Is there a gap in a qubit chain with the moves 010 ↔ 101 and 011 ↔ 100?

Each site of an infinite chain has the states |0⟩, |1⟩, and H = Σhᵢ, where hᵢ acts on 3 consecutive sites as P₁ + P₂ + P₃, with orthogonal projectors on
P₁: 2|010⟩ − |101⟩
P₂: 3|011⟩ − |100⟩
P₃: the span of |110⟩, |111⟩
Bound Δ, the infimum of the positive spectrum over all finite defects and domain walls between zero-energy states.

All bounds are rounded outwards (lower ones down, upper ones up). The percentage width comes from the printed bounds, as does the percentage after “at least”, which is rounded down.

Up to period 3, the repeating pattern on which no term acts is 0.

Upper bounds. H maps a finite defect in such patterns only to other shapes and positions of it, and any positive level among these is at least Δ (z is the Bloch phase per step, tried at ±1). A search of hundreds of defects for low levels gave this example:
- …000 1 000… reaches more than 1000 shapes. Keeping 3, 10, 40, 200, 1000 of them, always adding the narrowest neighbour (widths up to 3, 5, 7, 10, 12), and minimizing ⟨H²⟩/⟨H⟩, which ignores zero modes, gives Δ ≤ 0.733, 0.6722, 0.66700, 0.666846, 0.666845, the last at z = 1.

On 4 sites, h₁+h₂ splits the strings on which it acts into connected classes:
0010 0101 1011 1100 (and 1 more with this spectrum): [[8,−4,0,0], [−4,10,−4,0], [0,−4,11,−3], [0,0,−3,11]]/10, characteristic polynomial (5x − 4)(5x − 6)(5x² − 10x + 3), eigenvalues (5 − √10)/5, 4/5, 6/5, (5 + √10)/5
0110 1000 (and 1 more with this spectrum): [[19,−3], [−3,1]]/10, characteristic polynomial 10x² − 20x + 1, eigenvalues (10 − 3√10)/10, (10 + 3√10)/10
1110 (and 1 more with this spectrum): 2

On 5 sites, h₁+h₂+h₃ has these classes:
00010 00101 01011 01100 10000 10111 11001: [[8,−4,0,0,0,0,0], [−4,10,−4,0,0,0,0], [0,−4,19,−3,0,−4,0], [0,0,−3,20,−3,0,0], [0,0,0,−3,1,0,0], [0,0,−4,0,0,21,−3], [0,0,0,0,0,−3,11]]/10, eigenvalues 0.0524, 0.437, 0.994, 1.16, …
00011 00100 01010 01101 10001 10110 11000: [[9,−3,0,0,0,0,0], [−3,9,−4,0,0,0,0], [0,−4,18,−4,0,−4,0], [0,0,−4,21,−3,0,0], [0,0,0,−3,1,0,0], [0,0,−4,0,0,21,−3], [0,0,0,0,0,−3,11]]/10, eigenvalues 0.0535, 0.517, 0.987, 1.09, …
00110 01000 01111 10011 10100 11010 11101: [[19,−3,0,0,0,0,0], [−3,9,0,0,−4,0,0], [0,0,29,−3,0,0,0], [0,0,−3,10,−3,0,0], [0,−4,0,−3,11,−4,0], [0,0,0,0,−4,20,−4], [0,0,0,0,0,−4,22]]/10, eigenvalues 0.431, 0.903, 1.31, 1.84, …
00111 01001 01110 10010 10101 11011 11100: [[19,−3,0,0,0,0,0], [−3,9,0,0,−4,0,0], [0,0,29,−3,0,0,0], [0,0,−3,9,−4,0,0], [0,−4,0,−4,12,−4,0], [0,0,0,0,−4,21,−3], [0,0,0,0,0,−3,21]]/10, eigenvalues 0.398, 0.836, 1.42, 1.91, …
11110 (and 1 more with this spectrum): 3

A short certificate, checked exactly, is M = 0.5{h₁,h₂} + 0.5{h₂,h₃} + {h₁,h₃} + ΣᵢΣ_P aᵢ(P) Pᵢ ≥ 0, where h = ΣP:
projector | a₁, a₂, a₃ | 1 − Σa
P₁ | 0.19, 0.35, 0.17 | 0.29
P₂ | 0.8, −0.4, 0.31 | 0.29
P₃ | 0, 0.4, 0.31 | 0.29
The anticommutators have total weight 1 at each distance up to 2, as in H², and farther terms commute and have products ≥ 0. So the translates of M add up to at most H² − 0.29H, and Δ ≥ 0.29.

Lower bounds. Let εₘ be the least nonzero level of m consecutive terms with open ends. Terms more than 2 apart commute, so their products are ≥ 0, and ‖h‖ ≤ 1. Squaring the block and adding its translates, as Knabe did, then gives Δ ≥ (mεₘ − 2²)/(m − 2), which no length below makes positive. More flexibly, a semidefinite program makes Σᵢⱼhᵢhⱼ/(m − |i − j|) − γΣhᵢ/m + Y⊗1 − 1⊗Y ≥ 0 on the block, where Y acts on the excited states of m − 1 terms, within each class of strings that they connect. Over all translates Y cancels and only distant products are missing, so H² ≥ γH and Δ ≥ γ.
m | largest matrix | εₘ ≥ | in the class of | unknowns in Y | γ | seconds
3 | 7 | 0.0523 | 00010 | 28 | 0.542 | 0.04
4 | 16 | 0.0529 | 000011 | 114 | 0.644 | 0.08
5 | 32 | 0.0529 | 0000110 | 484 | 0.6646 | 0.3
6 | 63 | 0.0529 | 00000010 | 1988 | 0.66660 | 3
7 | 128 | 0.0529 | 000000011 | 8066 | 0.666814 | 87
8 | 256 | 0.0529 | 0000000110 | – | not run | 0.1

What mattered at m = 6. Each version of that inequality is limited by a worst block state (uncertified), whose products at distance 0, 1, … add up to about the best γ, in units of its energy. With Y = 0 it has 52, 45, 3, <1, ≈0, ≈0% of its energy on successive terms, whereas Y forces equal shares.
version | % of its energy in the leading parts of h | products by distance | γ
Y = 0 | P₂: 55, P₃: 45, the rest: <1 | 1.000, −1.044, −0.122, 0.010, 0.001, 0.0001 | none
no products beyond distance 2 | P₁: 85, P₃: 13, P₂: 2 | 1.000, −0.560, 0.165 | 0.604
full | P₁: 88, P₃: 10, P₂: 2 | 1.000, −0.507, 0.130, 0.035, 0.007, 0.001 | 0.66660

So 0.666814 ≤ Δ ≤ 0.666845, a width of 0.0046% of the upper bound. The level ε₈ ≤ 0.0530, with 52, 45, 2, 1, ≈0, ≈0, ≈0, ≈0% of its energy on successive terms, lies at least 92% below Δ: the ends put it inside the bulk gap.